Three qubits, and two modes with transverse coupling

With Pauli matrices X, Y, Z and untruncated oscillators a and b, in units of a's quantum,
H = 0.5(Z₁ + Z₂ + Z₃) + a†a + 2b†b + 0.4(X₁ − X₂ + X₃)(a + a†) + 0.6(X₁ − X₃)(b + b†).
Bound the ground energy E from below, by sums of squares and by constraints on the ground state's moments.

Bounds are rounded outwards (lower ones down, upper ones up). Gaps and percentages come from the printed numbers, unless stated otherwise.

H is real and commutes with Z₁Z₂Z₃(−1)^(a†a + b†b) and the relabelling (3 → 1, 1 → 3, b → −b). A Ritz state with up to 12 quanta gives E ≤ −2.10324357, which is S ≈ 0.603 below the uncoupled level at −1.500. Dropping the squares A†A with A = 0.4(X₁ − X₂ + X₃) + a and 2A†A with A = 0.3(X₁ − X₃) + b leaves −0.84 + 0.5(Z₁ + Z₂ + Z₃) + 0.32(X₁X₂ + X₂X₃) + 0.04X₁X₃, so E ≥ −2.4374, a gap of 0.55 S.

Any other squares A†A may be dropped too, if what remains acts on the qubits alone. Letting A combine a, a†, b, b† and qubit operators of the same symmetry gives −2.1330, closing 91% of that gap. Further terms in A, the best pair first, with the runners-up in brackets:
Z₁Z₃a and Z₁Z₃a†: −2.1222, 94% closed (in their place, the pair with Z₂a would reach about −2.1243 and that with X₁X₃a −2.1264).
(Z₁a − Z₃a) and (Z₁a† − Z₃a†): −2.1166, 96% closed (in their place, the pair with Z₁Z₃b would reach about −2.1171 and that with Z₁Z₂Z₃b −2.1175).
X₁X₃a and X₁X₃a†: −2.1117, 97% closed (in their place, the pair with Y₁Y₃a would reach about −2.1117 and that with (i(X₁Y₃a − Y₁X₃a)) −2.1127).
(i(Y₁X₂a − X₂Y₃a)) and (i(Y₁X₂a† − X₂Y₃a†)): −2.1084, 98% closed (in their place, the pair with (X₁X₂a + X₂X₃a) would reach about −2.1094 and that with (i(Y₁X₂Z₃a + Z₁X₂Y₃a)) −2.1097).
X₁X₃b and X₁X₃b†: −2.1066, 99% closed (in their place, the pair with (X₁X₂a + X₂X₃a) would reach about −2.1069 and that with Y₁Y₃b −2.1071).

Pruned and rounded, such a certificate is H = R + Σ Qᵢⱼvᵢ†vⱼ, with Q positive semidefinite and given by its lower triangle:
v = (X₁ + X₃, i(Y₁ + Y₃), X₂, iY₂, a, a†),
Q = [0.169; −0.076, 0.06; −0.165, 0.068, 0.163; 0.076, −0.06, −0.068, 0.06; 0.334, −0.072, −0.346, 0.072, 0.904; 0.066, −0.072, −0.054, 0.072, 0, 0.096].
v = (X₁ − X₃, i(Y₁ − Y₃), b, b†),
Q = [0.27; −0.124, 0.093; 0.527, −0.061, 1.958; 0.073, −0.061, 0, 0.042].
Expanding reproduces H's terms with oscillators, here up to adjoints and relabelling:
X₁a: 0.334 + 0.066 = 0.4
X₂a: −0.346 − 0.054 = −0.4
X₁b: 0.527 + 0.073 = 0.6
a†a: 0.904 + 0.096 = 1
b†b: 1.958 + 0.042 = 2
iY₁a: 0.072 − 0.072 = 0
iY₂a: −0.072 + 0.072 = 0
iY₁b: 0.061 − 0.061 = 0
What remains is R = −1.545 + 0.1(Z₁ + Z₃) + 0.364Z₂ + 0.33(X₁X₂ + X₂X₃) + 0.12(Y₁Y₂ + Y₂Y₃) + 0.202X₁X₃ + 0.066Y₁Y₃, whose lowest eigenvalue gives E ≥ −2.18. This short version closes 77% of the first gap.

Allowing every A that is linear in the oscillators is the same as minimizing ⟨H⟩ over moments of degree 2 with all ⟨A†A⟩ ≥ 0, and gives −2.103330. An eigenstate also has ⟨[H, O]⟩ = 0, which that optimum violates. Of the most violated cases, these four gain most, with shares from unrounded bounds:
[H, X₁Z₂a] = −0.4Z₂ + 0.4iX₁Y₂ − 0.4X₁Z₂X₃ − X₁Z₂a + iY₁Z₂a + 0.8i(X₁Y₂a² + X₁Y₂a†a) has the mean −0.0013. Imposed alone, it closes 1.4% of what is left.
[H, X₁X₂b²] = −1.2X₂b + 1.2X₁X₂X₃b − 4X₁X₂b² + i(X₁Y₂b² + Y₁X₂b²) has the mean −0.0023. Imposed alone, it closes under 1% of what is left.
[H, X₁X₂ab] = −0.6X₂a + 0.4(X₁b − X₂b) + 0.6X₁X₂X₃a − 0.4X₁X₂X₃b − 3X₁X₂ab + i(X₁Y₂ab + Y₁X₂ab) has the mean 0.0011. Imposed alone, it closes under 1% of what is left.
[H, X₁X₂a²] = 0.8(X₁a − X₂a) − 0.8X₁X₂X₃a − 2X₁X₂a² + i(X₁Y₂a² + Y₁X₂a²) has the mean −0.0018. Imposed alone, it closes under 1% of what is left.
A ground state has ⟨O†[H, O]⟩ ≥ 0 as well, since O cannot lower its energy. The cases that limit the fourth moments are
O = a²: ⟨0.8(X₁a†²a − X₂a†²a + X₃a†²a) + 2a†²a²⟩ ≤ 0.
O = ab: ⟨0.6(X₁a†b†a − X₃a†b†a) + 0.4(X₁a†b†b − X₂a†b†b + X₃a†b†b) + 3a†b†ab⟩ ≤ 0.
O = b²: ⟨1.2(X₁b†²b − X₃b†²b) + 4b†²b²⟩ ≤ 0.

In the table O runs over the products whose commutator fits the degree, and ⟨Oᵢ†[H, Oⱼ]⟩ is a positive matrix.
constraints | moments | lower bound | gap/S | time
degree 2: squares | 137 | −2.103330 | 1.4e-4 | 60 ms
and [H, O] | 137 | −2.103293 | 8.2e-5 | 60 ms
and O†[H, O] | 137 | −2.103291 | 7.9e-5 | 0.3 s
degree 4: squares alone | 595 | −2.103330 | 1.4e-4 | 2 s
and O†[H, O] for O = a², ab, b² | 595 | −2.103262 | 3.1e-5 | 2 s
and [H, O] | 595 | −2.1032500 | 1.1e-5 | 2 s
and O†[H, O] | 595 | −2.10324361* | 6.6e-8 | 30 s
*Proved, but the solver was too inaccurate to tell whether these constraints give more.
Squares of degree 4 alone gain nothing, as their quartic terms cannot cancel. The solver's residuals are bounded with the ground state's ‖aᵏψ‖ ≤ 1.2ᵏ and ‖bᵏψ‖ ≤ 0.6ᵏ, which follow from taking those powers for O. Maximizing ⟨H⟩ under the last row's constraints gives E ≤ −2.1032434 with no trial state.

With ⟨H⟩ held below the Ritz bound, the sixth row encloses these moments of the equal mixture of ground states:
moment | first row's optimum (uncertified) | proved
⟨Z₁⟩ | −0.764 | [−0.7637, −0.7635]
⟨Z₂⟩ | −0.770 | [−0.7704, −0.7703]
⟨X₁a⟩ | −0.438 | [−0.4379, −0.4378]
⟨X₂a⟩ | 0.510 | [0.5094, 0.5096]
⟨X₁b⟩ | −0.183 | [−0.1825, −0.1824]
⟨a²⟩ | 0.554 | [0.5540, 0.5541]
⟨a†a⟩ | 0.434 | [0.4333, 0.4335]
⟨b†b⟩ | 0.079 | [0.0790, 0.0791]